Closing an energy window from both sides: one C–N π bond and two N–H σ bonds of diaminocarbene with the three bonds at N3 each 40° out of plane

Diaminocarbene (CH₄N₂, SMILES N[C]N, with its heavy atoms numbered from the left), with the three bonds at N3 each 40° out of plane. Bond lengths in Å: N1–C 1.33; N1–H4, N3–H6 1.02. We keep 6 electrons in 6 localized RHF/6-31G* orbitals, and freeze the other 18. Filled in the mean field: 1 = σ(N1–H4), 2 = σ(N3–H6), 3 = π(N1–C). Empty: 4 = π*(N1–C), 5 = σ*(N3–H6), 6 = σ*(N1–H4).

H = Σ h_pq E_pq + ½ Σ (pq|rs)(E_pq E_rs − δ_qr E_ps), where E_pq = a_p†a_q + b_p†b_q, and a and b annihilate up and down electrons. Our bounds are for this finite model, defined by these rounded integrals, with h_pq = h_qp, (pq|rs) = (qp|rs) = (rs|pq) and all others zero. Repulsion integrals under 6 were replaced by their mean field. All energies are in millihartree.
h11 = −3101, h22 = −2526, h33 = −2568, h44 = −1787, h55 = −1603, h66 = −2026, h12 = −22, h13 = −18, h15 = −18, h16 = −294, h23 = −18, h24 = 1, h25 = 22, h26 = 5, h34 = −223, h35 = −21, h45 = 20, h46 = 9, h56 = −26
(11|11) = 764, (11|22) = 253, (11|33) = 516, (11|44) = 329, (11|55) = 251, (11|66) = 677, (22|22) = 721, (22|33) = 259, (22|44) = 339, (22|55) = 657, (22|66) = 243, (33|33) = 584, (33|44) = 409, (33|55) = 255, (33|66) = 479, (44|44) = 550, (44|55) = 325, (44|66) = 316, (55|55) = 653, (55|66) = 242, (66|66) = 663
(13|13) = 40, (14|14) = 10, (16|16) = 169, (24|24) = 13, (25|25) = 170, (34|34) = 79, (36|36) = 20, (45|45) = 7, (46|46) = 7
(11|15) = 23, (11|16) = 55, (11|24) = −8, (11|25) = −16, (11|26) = −10, (11|34) = 107, (11|35) = 14, (22|12) = −6, (22|13) = 6, (22|15) = −12, (22|16) = 7, (22|23) = −14, (22|24) = 47, (22|25) = 23, (22|26) = 15, (22|34) = −32, (22|35) = −16, (33|15) = 9, (33|16) = 124, (33|24) = −16, (33|25) = −7, (33|34) = 92, (33|35) = 18, (33|45) = 6, (44|16) = 62, (44|23) = 10, (44|24) = −27, (44|25) = 29, (44|34) = −55, (55|13) = 8, (55|15) = −11, (55|16) = 6, (55|23) = −11, (55|24) = 42, (55|26) = 14, (55|34) = −27, (55|35) = −16, (66|15) = 21, (66|16) = 15, (66|24) = −7, (66|25) = −14, (66|26) = −10, (66|34) = 95, (66|35) = 13
(13|14) = 19, (13|36) = 23, (13|46) = 13, (14|36) = 12, (14|46) = 7, (16|34) = 40, (16|35) = 8, (16|56) = 9, (23|25) = −6, (25|34) = −11, (25|45) = 23, (25|56) = 6, (34|35) = 7, (36|46) = 10

We want a narrow window on the energy E of the lowest singlet. Is the lower bound or the trial state more at fault? The variational 2-RDM (two-electron reduced density matrix) lower bound, or bootstrap, is a semidefinite program. Its unknowns are the one- and two-body moments (expectation values), and it minimizes ⟨H⟩ under conditions that the true state meets. The moments that it finds, the minimizer, need not be those of any state. They can be taken real, and averaged over spin rotations. We start with the sum rules ⟨N⟩ = 6, ⟨E_pq N⟩ = 6⟨E_pq⟩ and ⟨S²⟩ = 0, and with ⟨O†O⟩ ≥ 0 for every O that removes two electrons (the P condition), adds two (Q) or moves one (G). At each step we try further conditions, going on to larger ones, up to a limit, if none gains much. We shortlist them by their results, and from that list keep the cheapest that gains at least two thirds as much as the best. We then try some larger trial states, and take the smallest that would gain more than that condition did. As if full CI were out of reach, we allow at most 148 coefficients.

For orbital 1, say, α1 = a1†a1, β1 = b1†b1, α1′ = 1 − α1, n1 = E11, m1 = 2 − n1, S1 is its spin, and z1, s1 and d1 project on zero, single and double occupation. A configuration lists the number of electrons in each orbital. The upper bound comes from a cheap configuration-interaction (CI) trial state, here CI in the configurations 222000, 202020, 022002 and 220200, at −10325.220. Its main configurations, with their weights rounded down, are 222000 97.9%, 202020 0.88%, 022002 0.74%, 220200 0.44%. We start from the minimizer's likeliest configuration, and add others, now and later, in order of their gains in perturbation theory. Numbers are computed in floating point unless they are called proved. Proved bounds are rounded outwards. Unproved energies and gains can be off by 1 in their last digit, as we round them so that they add up. Working uses the printed numbers, an expectation value given without working uses the unrounded moments, and a 0 may be a small number rounded.

Step 1. P, Q and G give −10331.464, which leaves a gap of 6.244. We show a few of the moments, rounded, in units of 10⁻⁴. We mostly pick ones that differ a lot from the trial state's, or that a test below depends on.
moment | meaning | trial state | minimizer
m1n6 | holes in σ(N1–H4) times electrons in σ*(N1–H4) | 298 | 338
m2m3 | holes in σ(N3–H6) times holes in π(N1–C) | 0 | 186
m2n4 | holes in σ(N3–H6) times electrons in π*(N1–C) | 0 | 172
m3n6 | holes in π(N1–C) times electrons in σ*(N1–H4) | 0 | 86
n4n6 | electrons in π*(N1–C) times electrons in σ*(N1–H4) | 0 | 86
E31E64 | electrons from σ(N1–H4) to π(N1–C) and from π*(N1–C) to σ*(N1–H4) | 0 | −141
E61E43 | electrons from σ(N1–H4) to σ*(N1–H4) and from π(N1–C) to π*(N1–C) | 0 | −749
Against the trial state, the minimizer changes the terms of H that move no electrons by +8.55. Among the others, it saves most on moving two electrons from σ(N1–H4) and π(N1–C) to π*(N1–C) and σ*(N1–H4) (−6.18), then a pair from π(N1–C) to π*(N1–C) (−2.65).
With K = n4 + n5 + n6 electrons excited, ⟨K(K − 1)⟩/⟨K⟩ would be 1 for double excitations alone. It is 1.00 in the trial state and 2.12 in the minimizer, whose excitations come in larger bunches.

Erdahl's T1 condition is ⟨O†O + OO†⟩ ≥ 0 for any sum O of products of three annihilators. The three-body terms cancel. T2 is like T1, but for products of a creator followed by two annihilators. The negative eigenvalues of the whole T1 matrix, over spin orbitals, add up to −840 in those units, with most weight on products of the orbitals 136 (11%), 245 (10%), 345 (8%) and 126 (8%). Those of T2 add up to −3774, led by 2†35 (5%), 4†16 (3%), 5†25 (3%) and 3†25 (3%).

To find the numbered tests, we scan thousands of simple inequalities at the minimizer, and pick a few that it breaks, favouring short ones with a large estimated gain.

(1) An odd number of electrons in σ(N1–H4), π*(N1–C) and σ*(N1–H4) leaves a net spin. With Y = m1 + n4 − n6 − 1 and T = S1 + S4 + S6, Y + 2Tz is odd, so its square is at least 1, and averaging over rotations gives 3Y² + 4T² ≥ 3.
⟨Y²⟩ = ⟨1 − m1 − n4 + 3 n6 + 2 z1 + 2 d4 + 2 d6 + 2 m1n4 − 2 m1n6 − 2 n4n6⟩ = 10000 − 176 − 180 + 3(180) + 2(80) + 2(74) + 2(83) + 2(46) − 2(338) − 2(86) = 9902
⟨T²⟩ = ⟨¾ s1 + ¾ s4 + ¾ s6 + 2 S1·S4 + 2 S1·S6 + 2 S4·S6⟩ = ¾(16) + ¾(33) + ¾(14) + 2(5) + 2(−9) + 2(−8) = 23.25
⟨3Y² + 4T² − 3⟩ = 3(9902) + 4(23.25) − 30000 = −201, which is impossible. The trial state gives 0.

(2) This tests the amplitude for moving two electrons from σ(N1–H4) and π*(N1–C) to π(N1–C) and σ*(N1–H4) with the T1 operators u = a1b3a6 and v = a1b1a4, writing (u,v) for ⟨u†v + vu†⟩.
(u,u) = ⟨α1β3α6 + α1′β3′α6′⟩ = ⟨½ n6 + ¼ m1m3 − ¼ m1n6 − ¼ m3n6 − ⅓ S1·S3 + ⅓ S1·S6 − ⅓ S3·S6⟩ = ½(180) + ¼(45) − ¼(338) − ¼(86) − ⅓(−7) + ⅓(−9) − ⅓(8) ≈ −8.1, which is already impossible
(v,v) = ⟨α1β1α4 + α1′β1′α4′⟩ = ⟨½ n4 + z1 − ½ m1n4⟩ = ½(180) + 80 − ½(46) = 147
(u,v) = ⟨a6†b3†b1a4⟩ = ⟨⅓ E31E64 + ⅙ E61E34⟩ = ⅓(−141) + ⅙(132) = −25
For O = 6u + v, (O,O) = 36(−8.1) + 147 + 12(−25) ≈ −445, which is impossible. The trial state gives 119.

Braces limit O to some orbitals. Doublet or quartet limits O to that spin. We can ask that a few orbitals have a positive reduced density matrix, with only the electron numbers and spins that the other orbitals can complete. Its higher moments are new unknowns, shared with any other condition on those orbitals.
A condition's cost is its number of Lagrange multipliers: one for an equation or inequality, and r(r + 1)/2 for each spin block with r rows, which makes 2034 for P, Q and G. Its least eigenvalue is that of its matrix at the current minimizer, in the moments' units, with a row for each distinct product of operators. Its gain is the rise in the bound when we add it and solve again. A density matrix has a row for each allowed state. Higher moments are chosen to make the least eigenvalue as large as possible, even where kept conditions share them.
To search for good orbitals for a type of condition, we estimate the gains of many choices, solve with up to three of the most promising, and list the best. Other candidates may just take the orbitals of a numbered test. In all we solve with 10 conditions, and list 7.
condition | cost | least eigenvalue | gain
(2) with any coefficients | 3 | −12 | 0.458
density matrix of {1,4,6} | 105 | −1.1 | 0.594
density matrix of {1,3,6} | 105 | −0.83 | 0.652
quartet T1 | 210 | −14 | 0.349
T1 on {1,3,4,6} | 220 | −15 | 0.845
density matrices of {1,3,6}, {1,4,6} and {2,3,5} | 315 | −4.1 | 0.956
T2 on {2,3,5} | 423 | −43 | 0.494
We keep the density matrix of {1,3,6}, and the gap falls to 5.592.

We can also lower the upper bound. The trial state has 4 coefficients, one for each spin-adapted configuration, and we try some with more.
trial state | coefficients | fall in energy
the same CI with 121101, 221100, 002022 and 211110 added | 10 | 3.533
CI with no singly occupied orbital (DOCI) | 20 | 0.750
CI with a fixed number of electrons in each group of orbitals (2 in {1,6}, 2 in {2,5}, 2 in {3,4}) | 37 | 4.075
CISD (up to two electrons moved from 222000) | 55 | 3.793
We move to the same CI with 121101, 221100, 002022 and 211110 added, at −10328.753, and the gap falls to 2.059.

Step 2.
moment | meaning | trial state | minimizer
d4 | π*(N1–C) doubly occupied | 50 | 66
m2m3 | holes in σ(N3–H6) times holes in π(N1–C) | 2 | 176
m2n4 | holes in σ(N3–H6) times electrons in π*(N1–C) | 2 | 174
m2n5 | holes in σ(N3–H6) times electrons in σ*(N3–H6) | 360 | 379
E43² | a pair from π(N1–C) to π*(N1–C) | −1398 | −1552
⟨K(K − 1)⟩/⟨K⟩ is 2.25, against 0.99 in the trial state.

The negative eigenvalues of T1 add up to −640, led by 355 (7%), 245 (7%), 134 (7%) and 136 (6%). Those of T2 add up to −3362, led by 2†35 (6%), 5†24 (4%), 5†25 (3%) and 2†25 (3%).

(3) This tests the amplitude for moving an electron from σ(N3–H6) to π*(N1–C) with the T1 operators u = a2b4a5 and v = a2b2a5.
(u,u) = ⟨α2β4α5 + α2′β4′α5′⟩ = ⟨½ m2 − ¼ m2n4 − ¼ m2n5 + ¼ n4n5 − ⅓ S2·S4 + ⅓ S2·S5 − ⅓ S4·S5⟩ = ½(193) − ¼(174) − ¼(379) + ¼(168) − ⅓(−1) + ⅓(−1) − ⅓(1) ≈ −0.1, which is already impossible
(v,v) = ⟨α2β2α5 + α2′β2′α5′⟩ = ⟨½ n5 + z2 − ½ m2n5⟩ = ½(191) + 96 − ½(379) = 2
(u,v) = ⟨−b4†b2α2′ + b4†b2α5⟩ = ⟨−½ E42m2 + ⅓ E42n5 + ⅙ E52E45⟩ = −½(0) + ⅓(−13) + ⅙(−2) ≈ −4.7
For O = 2u + v, (O,O) = 4(−0.1) + 2 + 4(−4.7) = −17.2, which is impossible. The trial state gives 0.

(4) This tests the amplitude for moving two electrons from σ(N1–H4) and π*(N1–C) to π(N1–C) and σ*(N1–H4) with the T2 operators u = b4†a3a4, v = b6†a3a6 and w = b6†a1a4.
(u,u) = ⟨α3α4β4′ + α3′α4′β4⟩ = ⟨½ n4 − d4 + ⅔ S3·S4⟩ = ½(163) − 66 + ⅔(−23) ≈ 0.2
(v,v) = ⟨α3α6β6′ + α3′α6′β6⟩ = ⟨½ n6 − d6 + ⅔ S3·S6⟩ = ½(179) − 80 + ⅔(3) = 11.5
(w,w) = ⟨α1α4β6′ + α1′α4′β6⟩ = ⟨½ n4 − ¼ m1n4 + ¼ m1n6 − ¼ n4n6 + ⅓ S1·S4 + ⅓ S1·S6 + ⅓ S4·S6⟩ = ½(163) − ¼(47) + ¼(331) − ¼(50) + ⅓(4) + ⅓(−12) + ⅓(−6) ≈ 135
(u,v) = ⟨−a4†b6†b4a6⟩ = ⟨⅔ S4·S6⟩ = ⅔(−6) = −4
(u,w) = ⟨−a3†b6†b4a1⟩ = ⟨−⅓ E31E64 − ⅙ E61E34⟩ = −⅓(−136) − ⅙(133) ≈ 23.2
(v,w) = ⟨a3†a6†a4a1⟩ = ⟨⅙ E31E64 − ⅙ E61E34⟩ = ⅙(−136) − ⅙(133) ≈ −45
For O = 2u − 2v − w, (O,O) = 4(0.2) + 4(11.5) + 135 − 8(−4) − 4(23.2) + 4(−45) = −59, which is impossible. The trial state gives 9.8.

Three sets in braces give the orbitals for each of O's three factors.
We solve with 16 conditions, and list 9.
condition | cost | least eigenvalue | gain
(4) alone | 1 | – | 0.083
(3) with any coefficients | 3 | −4.2 | 0.055
(4) with any coefficients | 6 | −6.0 | 0.094
T1 on {2,4,5} | 37 | −8.8 | 0.108
T2 on {2,3} | 39 | −0.70 | 0.000
T1 on {2,3,4,5} | 220 | −22 | 0.328
density matrices of {1,3,6}, {1,4,6} and {2,3,5} | 315 | −4.2 | 0.304
T2 on {2,3,5}†{2,3}{3,4,5} | 681 | −21 | 0.293
density matrix of {2,3,4,5} | 860 | −2.1 | 0.560
We keep the density matrix of {2,3,4,5}, and the gap falls to 1.499.

trial state | coefficients | fall in energy
the same CI with 220002 and 020202 added | 12 | 0.325
the same CI with 220002, 020202, 200220 and 120201 added | 14 | 0.566
CI with a fixed number of electrons in each group of orbitals (2 in {1,6}, 2 in {2,5}, 2 in {3,4}) | 37 | 0.542
CISD (up to two electrons moved from 222000) | 55 | 0.260
We move to the same CI with 220002, 020202, 200220 and 120201 added, at −10329.319, and the gap falls to 0.933.

Step 3. The unit is now 10⁻⁵.
moment | meaning | trial state | minimizer
z1 | σ(N1–H4) empty | 745 | 773
m1m2 | holes in σ(N1–H4) times holes in σ(N3–H6) | 27 | 1224
m2n6 | holes in σ(N3–H6) times electrons in σ*(N1–H4) | 27 | 1239
m3n6 | holes in π(N1–C) times electrons in σ*(N1–H4) | 255 | 439
E52² | a pair from σ(N3–H6) to σ*(N3–H6) | −18898 | −19124
Against the trial state, the minimizer changes the terms of H that move no electrons by +2.11. Among the others, it saves most on moving a pair from σ(N3–H6) to σ*(N3–H6) (−0.38), then a pair from π(N1–C) to π*(N1–C) (−0.37), then two electrons from σ(N1–H4) and π(N1–C) to π*(N1–C) and σ*(N1–H4) (−0.36).
⟨K(K − 1)⟩/⟨K⟩ is 1.54, against 1.00 in the trial state.

The negative eigenvalues of T1 add up to −2083, led by 134 (13%), 256 (11%), 136 (10%) and 146 (8%). Those of T2 add up to −9892, led by 6†16 (5%), 5†25 (4%), 1†16 (4%) and 4†16 (4%).

(5) This tests the amplitude for moving two electrons from σ(N1–H4) and π*(N1–C) to π(N1–C) and σ*(N1–H4) with the T2 operators u = b1†a1a6 and v = b3†a1a4.
(u,u) = ⟨α1β1′α6 + α1′β1α6′⟩ = ⟨½ m1 − z1 + ⅔ S1·S6⟩ = ½(1731) − 773 + ⅔(−113) ≈ 17.2
(v,v) = ⟨α1β3′α4 + α1′β3α4′⟩ = ⟨½ m1 − ¼ m1m3 − ¼ m1n4 + ¼ m3n4 + ⅓ S1·S3 + ⅓ S1·S4 + ⅓ S3·S4⟩ = ½(1731) − ¼(371) − ¼(441) + ¼(2760) + ⅓(−55) + ⅓(36) + ⅓(−231) ≈ 1269
(u,v) = ⟨−a6†b3†b1a4⟩ = ⟨−⅓ E31E64 − ⅙ E61E34⟩ = −⅓(−1247) − ⅙(1324) = 195
For O = 7u − v, (O,O) = 49(17.2) + 1269 − 14(195) ≈ −618, which is impossible. The trial state gives 22.1.

(6) This tests the amplitude for moving two electrons from σ(N1–H4) and π*(N1–C) to π(N1–C) and σ*(N1–H4) with the T1 operators u = b1a3a6, v = a1b3a6 and w = a1b1a4.
(u,u) = ⟨β1α3α6 + β1′α3′α6′⟩ = ⟨½ n6 + ¼ m1m3 − ¼ m1n6 − ¼ m3n6 − ⅓ S1·S3 − ⅓ S1·S6 + ⅓ S3·S6⟩ = 112
(v,v) = ⟨α1β3α6 + α1′β3′α6′⟩ = ⟨½ n6 + ¼ m1m3 − ¼ m1n6 − ¼ m3n6 − ⅓ S1·S3 + ⅓ S1·S6 − ⅓ S3·S6⟩ = 18
(w,w) = ⟨α1β1α4 + α1′β1′α4′⟩ = ⟨½ n4 + z1 − ½ m1n4⟩ = 1333
(u,v) = ⟨−a1†b3†b1a3⟩ = ⟨⅔ S1·S3⟩ = −37
(u,w) = ⟨−a3†a6†a4a1⟩ = ⟨−⅙ E31E64 + ⅙ E61E34⟩ = 429
(v,w) = ⟨a6†b3†b1a4⟩ = ⟨⅓ E31E64 + ⅙ E61E34⟩ = −195
For O = 5u − 3v − 2w, (O,O) = 25(112) + 9(18) + 4(1333) − 30(−37) − 20(429) + 12(−195) = −1516, which is impossible. The trial state gives 415.

We solve with 15 conditions, and list 9.
condition | cost | least eigenvalue | gain
(5) alone | 1 | – | 0.086
(6) with any coefficients | 6 | −41 | 0.079
density matrix of {1,5,6} | 105 | −11 | 0.066
T1 on {2,3,4,5} | 220 | 0.04 | 0.000
T1 on {1,3,4,6} | 220 | −70 | 0.138
density matrices of {1,2,5}, {1,2,6}, {1,5,6} and {2,5,6} | 420 | −27 | 0.113
T2 on {1,2,5} | 423 | −231 | 0.022
density matrix of {1,3,4,6} | 860 | −2.7 | 0.175
T1 on {1,3,4,5,6} | 875 | −105 | 0.220
The last addition has cut the gain of T1 on {2,3,4,5} from 0.328 to 0.000. We keep the density matrix of {1,3,4,6}, and the gap falls to 0.758.

trial state | coefficients | fall in energy
the same CI with 121011, 202200, 101121 and 220110 added | 20 | 0.257
multireference CISD (up to two electrons moved from 222000 or 202020) | 85 | 0.179
CI with at most two singly occupied orbitals | 110 | −2.698
multireference CISD (up to two electrons moved from 222000, 202020 or 022002) | 112 | 0.346
We move to the same CI with 121011, 202200, 101121 and 220110 added, at −10329.576, and the gap falls to 0.501.

Step 4.
moment | meaning | trial state | minimizer
m1m2 | holes in σ(N1–H4) times holes in σ(N3–H6) | 30 | 1021
m1n6 | holes in σ(N1–H4) times electrons in σ*(N1–H4) | 3169 | 3230
m2n6 | holes in σ(N3–H6) times electrons in σ*(N1–H4) | 30 | 1023
m3n6 | holes in π(N1–C) times electrons in σ*(N1–H4) | 263 | 307
E43² | a pair from π(N1–C) to π*(N1–C) | −14714 | −15093
⟨K(K − 1)⟩/⟨K⟩ is 1.40, against 1.01 in the trial state.

The negative eigenvalues of T1 add up to −949, led by 245 (10%), 136 (10%), 125 (10%) and 235 (8%). Those of T2 add up to −4587, led by 5†25 (7%), 6†16 (7%), 1†16 (4%) and 2†25 (4%).

(7) This tests the amplitude for moving an electron from σ(N1–H4) to σ*(N3–H6) with the T1 operators u = a1a3a6 and v = a3a5a6.
(u,u) = ⟨α1α3α6 + α1′α3′α6′⟩ = ⟨½ n6 + ¼ m1m3 − ¼ m1n6 − ¼ m3n6 + ⅓ S1·S3 + ⅓ S1·S6 + ⅓ S3·S6⟩ = ½(1749) + ¼(249) − ¼(3230) − ¼(307) + ⅓(−94) + ⅓(−111) + ⅓(49) = 0.5
(v,v) = ⟨α3α5α6 + α3′α5′α6′⟩ = ⟨½ m3 − ¼ m3n5 − ¼ m3n6 + ¼ n5n6 + ⅓ S3·S5 + ⅓ S3·S6 + ⅓ S5·S6⟩ = ½(1570) − ¼(90) − ¼(307) + ¼(1021) + ⅓(−6) + ⅓(49) + ⅓(24) ≈ 963
(u,v) = ⟨a5†a1α3′ − a5†a1α6⟩ = ⟨⅙ E51m3 − ⅙ E51n6 + ⅙ E53E31 + ⅙ E61E56⟩ = ⅙(222) − ⅙(−58) + ⅙(118) + ⅙(5) ≈ 67
For O = 20u − v, (O,O) = 400(0.5) + 963 − 40(67) = −1517, which is impossible. The trial state gives 676.

We solve with 20 conditions, and list 9. From a long list like this one we also drop some at random, but never the best of all.
condition | cost | least eigenvalue | gain
(7) with any coefficients | 3 | −4.5 | 0.014
T1 on {1,3,5,6} | 220 | −31 | 0.041
T2 on {1,2,5}†{2,5}{1,2,5} | 345 | −171 | 0.012
density matrices of {1,2,5}, {1,2,6}, {1,5,6} and {2,5,6} | 420 | −22 | 0.069
density matrix of {1,2,5,6} | 860 | −10 | 0.093
T1 on {1,3,4,5,6} | 875 | −38 | 0.061
T1 on {1,2,3,5,6} | 875 | −51 | 0.087
T2 on {1,2,5,6} | 2380 | −178 | 0.040
all of T1 | 2695 | −57 | 0.118
We keep the density matrix of {1,2,5,6}, and the gap falls to 0.408.

trial state | coefficients | fall in energy
the same CI with 210210, 201120, 022200 and 211020 added | 24 | 0.123
the same CI with 210210, 201120, 022200, 211020, 212100, 202110, 122001 and 212010 added | 28 | 0.162
multireference CISD (up to two electrons moved from 222000, 202020 or 022002) | 112 | 0.089
CISDT (up to three electrons moved from 222000) | 120 | −0.369
We move to the same CI with 210210, 201120, 022200 and 211020 added, at −10329.699, and the gap falls to 0.285.

We stop here, as the gap is under 0.3.

T2′ extends T2 by letting each of its two squares add its own single annihilators, on any of the same orbitals, to O.
These four additions cost 2685. Leaving out each addition in turn would lose 0.000, 0.388, 0.127 and 0.093. So the density matrix of {1,3,6} could now be dropped. For comparison, with the last trial state, P, Q and G would leave 0.313 with all of T1 at a cost of 2695, or 0.130 with all of T2′ at a cost of 30201.

For the conditions that we kept, the Lagrange multipliers write H as a constant plus terms with nonnegative expectation values (a sum-of-squares certificate, too long to print). Rounding them and the trial state, checking in exact arithmetic and rounding the result outwards proves −10329.985 ≤ E ≤ −10329.698.
Evaluating the certificate in the trial state shows where the remaining gap is, rounded so as to add up: 0.008 in P, 0.014 in Q, 0.165 in G, 0.053 in the density matrix of {2,3,4,5}, 0.012 in the density matrix of {1,3,4,6} and 0.033 in the density matrix of {1,2,5,6}. The other condition has under 0.001. Full CI, which is affordable here, gives −10329.815, so 0.116 of the gap is the trial state's own error.